Moment hierarchy for the spin-1/2 XXZ model in a field on the triangle-decorated triakis triangular lattice, J = (1, 1, 1, 1, 1), Δ = 2, h = 2.5

Spins 1/2 with Pauli matrices X, Y, Z sit on the infinite triakis triangular lattice with an extra site joined to both ends of every bond. Its 2D cell has twelve sites (A, B1, B2, C1 to C3, D1 to D6), and A(1,0) is A shifted by (1,0) cells. Each cell's 27 bonds form five symmetry classes:
class 1, J₁ = 1: A–A(1,0), A–A(0,1), A–A(1,−1) (original bonds, making a connected net)
class 2, J₂ = 1: A–C1, A–C1(1,0), A–C2, A–C2(0,−1), A–C3, A–C3(1,−1) (making a connected net)
class 3, J₃ = 1: A–B1, A–B1(−1,0), A–B1(0,−1), A–B2, A–B2(1,0), A–B2(0,1) (original bonds, making a connected net)
class 4, J₄ = 1: A–D1, A–D2, A–D3(−1,0), A–D4, A–D5(1,0), A–D6 (making six-arm stars)
class 5, J₅ = 1: B1–D2, B1–D3, B1–D4(0,1), B2–D1, B2–D5, B2–D6(0,−1) (making three-arm stars)
H = Σ J (XᵢXⱼ + YᵢYⱼ + Δ ZᵢZⱼ) − h Σ Zᵢ counts each bond once, with Δ = 2 and h = 2.5. Bound the ground-state energy per site, e.

Bounds and proved ranges are rounded outwards (lower ends down, upper ends up), and the levels in the term-by-term sum down. Gaps and percentages come from the printed numbers.

Let t₁, t₂, t₃, t₄, t₅ be the means of ⟨XX + YY⟩ over each class, z₁, z₂, z₃, z₄, z₅ those of ⟨ZZ⟩ over each class and m(A), m(B), m(C), m(D) those of ⟨Z⟩ over each letter's sites. Then e = 0.25 t₁ + 0.5 t₂ + 0.5 t₃ + 0.5 t₄ + 0.5 t₅ + 0.5 z₁ + z₂ + z₃ + z₄ + z₅ − (5/24)m(A) − (5/12)m(B) − 0.625 m(C) − 1.25 m(D). Averaged over spin rotations about z, a bond has ⟨XX⟩ = ⟨YY⟩ = t/2. Let each bond take the field (5/48)|J| from an A site, (5/12)|J| from a B site, 1.25 |J| from a C site and 1.25 |J| from a D site. One bond splits into blocks with ZZ = −1 and 1, with levels −4, 0, 43/24, 53/24 in class 1; −2 ± √(2² + (55/48)²), 31/48, 161/48 in classes 2 and 4; −2 ± √(2² + 0.3125²), 71/48, 121/48 in class 3; −25/6, 1/6, 1/3, 11/3 in class 5. Term by term, e ≥ −(1/4) × 4 − 4.305 − (1/2) × 4.0243 − (1/2) × 25/6 > −9.4005.

Any state bounds e from above. These repeat a unit along the given cell vectors, perhaps with commuting or disjoint gates on top, so that interval arithmetic can evaluate them on the infinite lattice.
optimized unit | repeated by | e ≤
twelve unentangled spins | (1,0) (0,1) | −3.5833
twelve spins with 27 commuting gates exp(−iθSᶻSᶻ), one a bond, in local axes | (1,0) (0,1) | −3.7082
one 12-site cluster | (1,0) (0,1) | −3.6508
one 12-site cluster joined by three 4-site gates | (1,0) (0,1) | −3.6795

The matrix ⟨P†Q⟩ over any list of operators is positive semidefinite in every state. A ground state averaged over symmetries keeps its energy, so entries can be equated under translations and 12 point operations, and many vanish or coincide by spin symmetries and time reversal. Optimizing over the remaining entries, or moments, is a semidefinite program, whose dual certificate is verified in interval arithmetic. Lists are centred on A, B1, C1 and D1, with 1 included, and reach is the sum of an operator's sites' distances from the centre, in bonds. For example, with A, A(1,0), C1, B1 as sites 0 to 3, the matrix's real part includes
P \ Q | X₀ | X₁ | X₂ | iZ₀Y₂ | iZ₀Y₃
X₀ | 1 | (1/2)t₁ | (1/2)t₂ | (1/2)t₂ | (1/2)t₃
X₁ | (1/2)t₁ | 1 | ⟨X₁X₂⟩ | 0 | 0
X₂ | (1/2)t₂ | ⟨X₁X₂⟩ | 1 | −z₂ | 0
iZ₀Y₂ | (1/2)t₂ | 0 | −z₂ | 1 | ⟨Y₂Y₃⟩
iZ₀Y₃ | (1/2)t₃ | 0 | 0 | ⟨Y₂Y₃⟩ | 1

rung | operators added (how many at each centre) | moments | e ≥ | relative gap to −3.7082 | seconds
1 | X, Y, Z to reach 1 (75+21+9+9); H's own bond strings to reach 1 (72+18+6+6) | 162 | −3.9582 | 6.7% | 0.2
2 | H's own bond strings to reach 2 (162+36+9+9) | 700 | −3.9141 | 5.6% | 0.9
3 | other Pauli strings on bonds to reach 1 (144+36+12+12) | 730 | −3.7960 | 2.4% | 2
4 | X, Y, Z to reach 2 (345+174+129+81); other Pauli strings on bonds to reach 2 (324+72+18+18) | 2686 | −3.7273 | 0.52% | 17

Starting from rung 3's −3.7960, each group of operators is either dropped or extended by one shell, and the extensions' gains were used to choose rung 4:
operators | e ≥ if dropped | next reach (how many) | moments | e ≥ if extended
X, Y, Z | −3.8462 | 2 (345+174+129+81) | 1991 | −3.7435
H's own bond strings | −3.8518 | not run | – | –
other Pauli strings on bonds | −3.9141 | 2 (324+72+18+18) | 1315 | −3.7548
Dropping other Pauli strings on bonds costs most, 0.1181 or 135% of that rung's gap. Of the extensions that were run, that of X, Y, Z gains most, 0.0525 or 60% of that rung's gap.

Rung 4 raises the −9.4005 found by hand to −3.7273, with a separate certificate that isn't printed. So −3.7273 ≤ e ≤ −3.7082, which is 0.1249 to 0.1440 below the unentangled state's −3.5833. Minimizing and maximizing a mean under rung 3 and e ≤ −3.7082 bounds it too.
symmetry-averaged mean | rung 4, uncertified | best trial state | proved range
t₁ | −0.028 | 0.017 | −0.457 to 0.378
t₂ | −0.233 | −0.146 | −0.675 to −0.028
t₃ | −0.280 | −0.158 | not run
t₄ | −0.170 | −0.173 | not run
t₅ | −0.271 | 0.007 | not run
z₁ | 0.661 | 0.885 | not run
z₂ | −0.822 | −0.941 | not run
z₃ | −0.620 | −0.938 | not run
z₄ | −0.796 | −0.945 | not run
z₅ | 0.500 | 0.986 | not run
m(A) | −0.802 | −0.941 | not run
m(B) | 0.555 | 0.990 | not run
m(C) | 0.957 | 0.994 | not run
m(D) | 0.939 | 0.996 | ≥ 0.597
XX on A–D3 (2 steps) | 0.038 | not run | −0.164 to 0.325
XX on A–C1(0,1) (2 steps) | 0.013 | not run | −0.326 to 0.404

At other values of h, rung 3 and a state with commuting gates, its repeating unit and angles chosen afresh for each row, give these bounds, beside some of the rung's uncertified means:
h | e ≥ | e ≤ | relative gap | m(A) | m(B) | m(C) | m(D) | XX on A–D3
1 | −3.0275 | −2.6307 | 15% | −0.35 | −0.19 | 0.66 | 0.57 | 0.19
1.5 | −3.2465 | −2.9105 | 12% | −0.44 | −0.18 | 0.77 | 0.70 | 0.15
2 | −3.5015 | −3.2916 | 6.4% | −0.52 | −0.08 | 0.83 | 0.79 | 0.14
3 | −4.1461 | −4.1248 | 0.52% | −0.83 | 0.73 | 0.96 | 0.96 | 0.08
3.5 | −4.5519 | −4.5414 | 0.23% | −0.92 | 0.96 | 0.99 | 0.99 | 0.05
4.5 | −5.3816 | −5.3746 | 0.13% | −0.93 | 0.98 | 0.99 | 0.99 | 0.03